Two-sided bounds for a Dirac particle in an inverse square root

In the continuum in three dimensions (ħ = c = 1, unit mass), the radial Dirac equations are G′ + κG/r = (1 + E − V)F and F′ − κF/r = (1 − E + V)G, with V = −0.1/√r. Bound the lowest level above −1 for κ = −1 (1s1/2), κ = −2 (2p3/2) and κ = 1 (2p1/2). Errors are relative to the binding energy 1 − E.

Bounds are rounded outwards (lower ones down, upper ones up). Errors come from the printed numbers.

Eliminating F shows that Q = ∫[(G′ + κG/r)²/(1 + E − V) + (1 − E + V)G²] dr vanishes on an eigenfunction. Its denominator is positive for E > −1, as V ≤ 0. Completing the square with any guess y(r) for −F/G gives Q ≥ ∫(1 + y²)(L − E)G² dr, where L = V + (1 − y² + y′ − 2κy/r)/(1 + y²). So E ≥ inf L. Since Q falls as E rises, any G with Q < 0 at a trial energy under 1 puts a level below it (Talman's minimax). Averages are taken in G². From a simple start, and with coefficients from convex optimization, each step adds the term that does best and can be rounded and proved in interval arithmetic, with near ties going to the shorter formula. A few of the others, picked by rank, are compared with it, using unrounded and uncertified optima. The tables give L at a few radii, the lower bound's error, and the time to round and prove it. Errors are measured from the middle of a validated node count's interval.

Take κ = −1 (1s1/2).
1. With y = 0.07, L = V + (0.9951 + 0.14/r)/1.0049 ≥ 0.9723, tightest at r ≈ 7.8.
2. Adding 1/(5 + r) removes 93% of the error. That gain would be 98% as large with r/(10 + r) and 41% with r/(50 + r). With y = 0.087 − 0.3137/(5 + r), y′ + 2y/r = 0.174/r − 0.3137(10 + r)/(r(5 + r)²) and L ≥ 0.97422, tightest at r ≈ 1.9 and 11.
3. Adding e^(−0.2r) removes 77% of the error. That gain would be 99% as large with r e^(−0.1r) and 13% with r/(1 + r²). With y = 0.0948 − 0.474/(5 + r) + 0.0222e^(−0.2r), y′ + 2y/r = 0.1896/r − 0.474(10 + r)/(r(5 + r)²) + 0.00444(10/r − 1)e^(−0.2r) and L ≥ 0.974326, tightest at r ≈ 8.3.
4. Adding e^(−2r) removes 59% of the error. That gain would be 58% as large with r/√(25 + r²) and 30% with 1/(50 + r). With y = 0.0946 − 0.4704/(5 + r) + 0.02122e^(−0.2r) − 0.0104e^(−2r), y′ + 2y/r = 0.1892/r − 0.4704(10 + r)/(r(5 + r)²) + 0.004244(10/r − 1)e^(−0.2r) + 0.0208(r − 1)e^(−2r)/r and L ≥ 0.974345, tightest at r ≈ 8.4 and 21.
A node count gives 0.9743581 < E < 0.9743582.
step | L(2) | L(5.2) | L(9.9) | L(17) | L(30) | error | time
1 | 0.9892 | 0.9732 | 0.9725 | 0.9742 | 0.9766 | 8.0% | 10 ms
2 | 0.97424 | 0.97441 | 0.97423 | 0.97438 | 0.97506 | 0.54% | 90 ms
3 | 0.974352 | 0.974371 | 0.974331 | 0.974340 | 0.974365 | 0.13% | 0.2 s
4 | 0.974348 | 0.974376 | 0.974348 | 0.974351 | 0.974388 | 0.051% | 0.4 s
G = r e^(−0.13r) has ⟨V⟩ = −3√26 √π/800 ≈ −0.0338917 and ⟨0.13²/(1.97453 − V)⟩ ≈ 0.0084149, whose sum is below −0.02547, so E ≤ 0.97453 (0.67%). G = r e^(−0.147√(r² + 16)) has ⟨V⟩ ≈ −0.03421465 and ⟨(0.147r/√(16 + r²))²/(1.974379 − V)⟩ ≈ 0.00859279, whose sum is below −0.025621, so E ≤ 0.974379 (0.081%). The Schrödinger equation gives about 0.9743832, rest mass included, which these bounds exclude even without the node count.

Take κ = −2 (2p3/2).
1. With y = 0.054, L = V + (0.997084 + 0.216/r)/1.002916 ≥ 0.98257, tightest at r ≈ 19.
2. Adding r/(20 + r) removes 96% of the error. That gain would be 97% as large with e^(−0.05r). With y = 0.0285 + 0.0478r/(20 + r), y′ + 4y/r = 0.114/r + 0.1912(25 + r)/(20 + r)² and L ≥ 0.9832, tightest at r ≈ 14 and 35.
3. Adding r/√(25 + r²) removes 82% of the error. That gain would be 85% as large with r/(1 + r²). With y = 0.0174 + 0.046r/(20 + r) + 0.01213r/√(25 + r²), y′ + 4y/r = 0.0696/r + 0.184(25 + r)/(20 + r)² + 0.01213(125 + 4r²)/(25 + r²)^(3/2) and L ≥ 0.9832213, tightest at r ≈ 11 and 28.
A node count gives 0.98322592 < E < 0.98322593.
step | L(7) | L(13) | L(22) | L(32) | L(50) | error | time
1 | 0.98716 | 0.98302 | 0.98265 | 0.98324 | 0.98435 | 3.9% | 20 ms
2 | 0.983502 | 0.983201 | 0.983210 | 0.983204 | 0.983226 | 0.15% | 0.1 s
3 | 0.9832349 | 0.9832226 | 0.9832233 | 0.9832232 | 0.9832749 | 0.028% | 0.2 s
G = r² e^(−0.11r) has ⟨V⟩ = −7√22 √π/2560 ≈ −0.02273235 and ⟨0.11²/(1.9833 − V)⟩ ≈ 0.00603186, whose sum is below −0.0167, so E ≤ 0.9833 (0.44%). G = r^2.37 e^(−0.125r) has ⟨V⟩ ≈ −0.022369119 and ⟨(0.37/r − 0.125)²/(1.9832322 − V)⟩ ≈ 0.005601249, whose sum is below −0.0167678, so E ≤ 0.9832322 (0.037%).

Take κ = 1 (2p1/2).
1. With y = −0.07, L = V + (0.9951 + 0.14/r)/1.0049 ≥ 0.9723, tightest at r ≈ 7.8.
2. Adding r/(1 + r) removes 99% of the error. That gain would be 99% as large with 1/(2 + r). With y = −1.8 + 1.8674r/(1 + r), y′ − 2y/r = 3.6/r − 1.8674(1 + 2r)/(1 + r)² and L ≥ 0.98307, tightest at r ≈ 24.
3. Adding r e^(−0.05r) removes 48% of the error. That gain would be 97% as large with r/(4 + r²). With y = −1.81 + 1.8826r/(1 + r) − 0.000608r e^(−0.05r), y′ − 2y/r = 3.62/r − 1.8826(1 + 2r)/(1 + r)² + 0.0000304(20 + r)e^(−0.05r) and L ≥ 0.983126, tightest at r ≈ 8.5 and 26.
A node count gives 0.98318759 < E < 0.98318760.
step | L(6) | L(13) | L(22) | L(32) | L(50) | error | time
1 | 0.9726 | 0.9732 | 0.9753 | 0.9769 | 0.9789 | 65% | 20 ms
2 | 0.98329 | 0.98319 | 0.98308 | 0.98313 | 0.98345 | 0.70% | 0.2 s
3 | 0.983430 | 0.983154 | 0.983128 | 0.983128 | 0.983129 | 0.37% | 0.2 s
G = r² e^(−0.11r) has ⟨V⟩ = −7√22 √π/2560 ≈ −0.02273235 and ⟨(3/r − 0.11)²/(1.983254 − V)⟩ ≈ 0.00598570, whose sum is below −0.016746, so E ≤ 0.983254 (0.39%). G = r^2.35 e^(−0.125r) has ⟨V⟩ ≈ −0.022459092 and ⟨(3.35/r − 0.125)²/(1.9831942 − V)⟩ ≈ 0.005653240, whose sum is below −0.0168058, so E ≤ 0.9831942 (0.039%).

Without the node counts, the best bounds above put E(−2) − E(−1) between 0.008842 and 0.008888, and E(1) − E(−2) between −0.000107 and −0.000027, which fixes the sign of this spin–orbit splitting.